Is there a gap in a chain of 3 species with biased exchange?

Each site of an infinite chain has the states |0⟩, |1⟩, |2⟩, and H = Σhᵢ, where hᵢ acts on 2 consecutive sites as P₁ + P₂ + P₃ + (1/4)P₄, with orthogonal projectors on
P₁: |01⟩ − 4|10⟩
P₂: |02⟩ − 4|20⟩
P₃: 2|12⟩ − 3|21⟩
P₄: the span of |11⟩, |22⟩
Bound Δ, the infimum of the positive spectrum over all finite defects and domain walls between zero-energy states.

All bounds are rounded outwards (lower ones down, upper ones up). The percentage width comes from the printed bounds, as does the percentage after “at least”, which is rounded down.

The moves conserve the counts N(1) and N(2). Up to period 3, the repeating pattern on which no term acts is 0.

Upper bounds. H maps a finite defect in such patterns only to other shapes and positions of it, and any positive level among these is at least Δ (z is the Bloch phase per step, tried at ±1). A search of hundreds of defects for low levels gave this example:
- …000 1 000… only hops, in steps of 1. On it 17H = 17 − 4z − 4z⁻¹. At z = 1 this is 9/17.

On 3 sites, h₁+h₂ splits the strings on which it acts into connected classes:
001 010 100 (and 1 more with this spectrum): [[1,−4,0], [−4,17,−4], [0,−4,16]]/17, eigenvalues 0, 13/17, 21/17
011 101 110 (and 1 more with this spectrum): [[21,−16,0], [−16,68,−16], [0,−16,81]]/68, characteristic polynomial 4624x³ − 11560x² + 8125x − 1317, eigenvalues 0.231, 0.902, 1.37
012 021 102 120 201 210: [[81,−102,−52,0,0,0], [−102,166,0,0,−52,0], [−52,0,221,−52,0,0], [0,0,−52,276,0,−102], [0,−52,0,0,221,−52], [0,0,0,−102,−52,361]]/221, eigenvalues 0, 13/17 (×2), 21/17 (×2), 2
111 (and 1 more with this spectrum): 1/2
112 121 211 (and 1 more with this spectrum): [[29,−24,0], [−24,52,−24], [0,−24,49]]/52, characteristic polynomial 2704x³ − 6760x² + 4325x − 557, eigenvalues 0.172, 0.770, 1.56

A short certificate, checked exactly, is M = 0.8{h₁,h₂} + 0.2{h₂,h₃} + {h₁,h₃} + ΣᵢΣ_P aᵢ(P) g(P) Pᵢ ≥ 0, where h = Σg(P) P:
projector | g | a₁, a₂, a₃ | g − Σa
P₁ | 1 | 0.35, 0.15, 0.07 | 0.43
P₂ | 1 | 0.3, 0.2, 0.07 | 0.43
P₃ | 1 | 0.1, 0.3, 0.17 | 0.43
P₄ | 1/4 | −0.25, 0.05, 0.02 | 0.43
The anticommutators have total weight 1 at each distance up to 2, as in H², and farther terms commute and have products ≥ 0. So the translates of M add up to at most H² − 0.43H, and Δ ≥ 0.43.

Lower bounds. Let εₘ be the least nonzero level of m consecutive terms with open ends. Terms more than 1 apart commute, so their products are ≥ 0, and ‖h‖ ≤ 1. Squaring the block and adding its translates, as Knabe did, then gives Δ ≥ (mεₘ − 1)/(m − 1), which no length below makes positive. Gosset and Mozgunov's weights j(m + 1 − j) on the terms give (28/27)(ε₆ − 3/28) at m = 6. More flexibly, a semidefinite program makes Σᵢⱼhᵢhⱼ/(m − |i − j|) − γΣhᵢ/m + Y⊗1 − 1⊗Y ≥ 0 on the block, where Y acts on the excited states of m − 1 terms, within each class of strings that they connect. Over all translates Y cancels and only distant products are missing, so H² ≥ γH and Δ ≥ γ.
m | largest matrix | εₘ ≥ | in the class of | Gosset–Mozgunov | unknowns in Y | γ | seconds
2 | 6 | 0.1717 | 112 | none | 5 | 0.0909 | 0.04
3 | 12 | 0.1618 | 0112 | none | 47 | 0.529411 | 0.05
4 | 30 | 0.1609 | 00112 | none | – | not run | 0.01
5 | 90 | 0.1608 | 000112 | 0.0196 | – | not run | 0.04
6 | 210 | 0.1608 | 0000112 | 0.0556 | – | not run | 0.1

What mattered at m = 3. Each version of that inequality is limited by a worst block state (uncertified), whose products at distance 0, 1, … add up to about the best γ, in units of its energy. With Y = 0 it has 3, 70, 27% of its energy on successive terms, whereas Y forces equal shares.
version | % of its energy in the leading parts of h | products by distance | γ
Y = 0 | P₄: 88, P₃: 10, P₁: 2, the rest: <1 | 0.3406, −0.2585, 0.0013 | 0.0833
no products beyond distance 1 | P₄: 65, P₃: 35 | 0.512, −0.379 | 0.133
full | P₂: 54, P₁: 46 | 1.000, −0.471, ≈0 | 0.529411

So 0.529411 ≤ Δ ≤ 9/17, a width of under 0.001% of the upper bound. The level ε₆ ≤ 0.1609, with ≈0, ≈0, <1, 2, 75, 23% of its energy on successive terms, lies at least 69% below Δ: the ends put it inside the bulk gap.